26 spin-polarized electrons in a three-dimensional parabolic dot

N = 26 spin-polarized electrons have H = Σ½(pᵢ² + rᵢ²) + ΣV(rᵢⱼ) on ℝ³, in oscillator units, with V = 2/r for each of 325 pair distances r. This is Hooke's atom with ω = 1/4 in atomic units. E is the ground-state energy.

Bounds are rounded outwards (lower ones down, upper ones up); a tiny safety margin can shift even round values. Gaps come from the printed numbers.

Filling shells gives 1 × 1.5 + 3 × 2.5 + 6 × 3.5 + 10 × 4.5 + 6 × 5.5 = 108 for V = 0, of which 106.5 is internal. Keeping fractions x of the internal kinetic energy and y of the trap leaves 106.5√(xy).

Tangent: convexity in r² gives 1/r ≥ 3/(2 × 4.1) − r²/(2 × 4.1³). Over 325 pairs that uses 26 × 2/4.1³ = 0.75449 of the trap, so E ≥ 1.5 + 106.5√0.24551 + 975/4.1, at least 292.07.

Pairs: give them 0.15 of the kinetic energy and 0.79 of the trap, as 0.3p²/26 + 0.79r²/52 + 2/r each. Its levels are certified to be at least 0.7675 in odd states. So E ≥ 1.5 + 106.5√(0.85 × 0.21) + 325 × 0.7675 ≥ 295.93. Giving them everything, as Hall and Post do, yields 288.40.

Onsager: centre a countercharge 26 on the centre of mass, ρ = 0, filling a ball of radius 4.05. Its potential is at least 39(1 − ρ²/49.2075)/4.05, and its self-energy is 405.6/4.05. Spreading each electron in a ball of radius 4.05/∛26 costs at most 0.9∛26/4.05. As field energy is positive, ΣV + 0.78278 × ½Σρᵢ² ≥ 2 × (150.222 − 17.117) up to rounding, so E ≥ 1.5 + 106.5√0.21722 + 266.210, at least 317.34.

From above, average the C(15, 6) determinants of least quanta at internal frequency Ω. By relative quanta q, with 1/r in units of √(Ω/2π):
q | pairs | ⟨1/r⟩ | product
1 | 1965/16 | 4/3 | 163.750
3 | 2065/16 | 1 | 129.063
5 | 999/16 | 5/6 | 52.031
7 | 171/16 | 35/48 | 7.793
The sum is 352.637, so the energy is 1.5 + 53.25(Ω + 1/Ω) + 281.364√Ω, and Ω = 0.45 gives E ≤ 332.55.

Relative to the shift 332.55 − 108, the gaps are 18% for the tangent, 16% for pairs and 6.8% for Onsager, so 317.34 ≤ E ≤ 332.55.

For other N:
N | free | tangent point | tangent bound | radius | Onsager | Ω | upper
13 | 43.5 | 3.45 | 94.76 | 3.4 | 99.22 | 0.55 | 105.56
25 | 102.5 | 4.05 | 273.95 | 4 | 297.09 | 0.45 | 311.58
27 | 113.5 | 4.15 | 310.61 | 4.1 | 338.10 | 0.45 | 354.03
52 | 268 | 5 | 906.33 | 4.95 | 1014.80 | 0.36 | 1049.73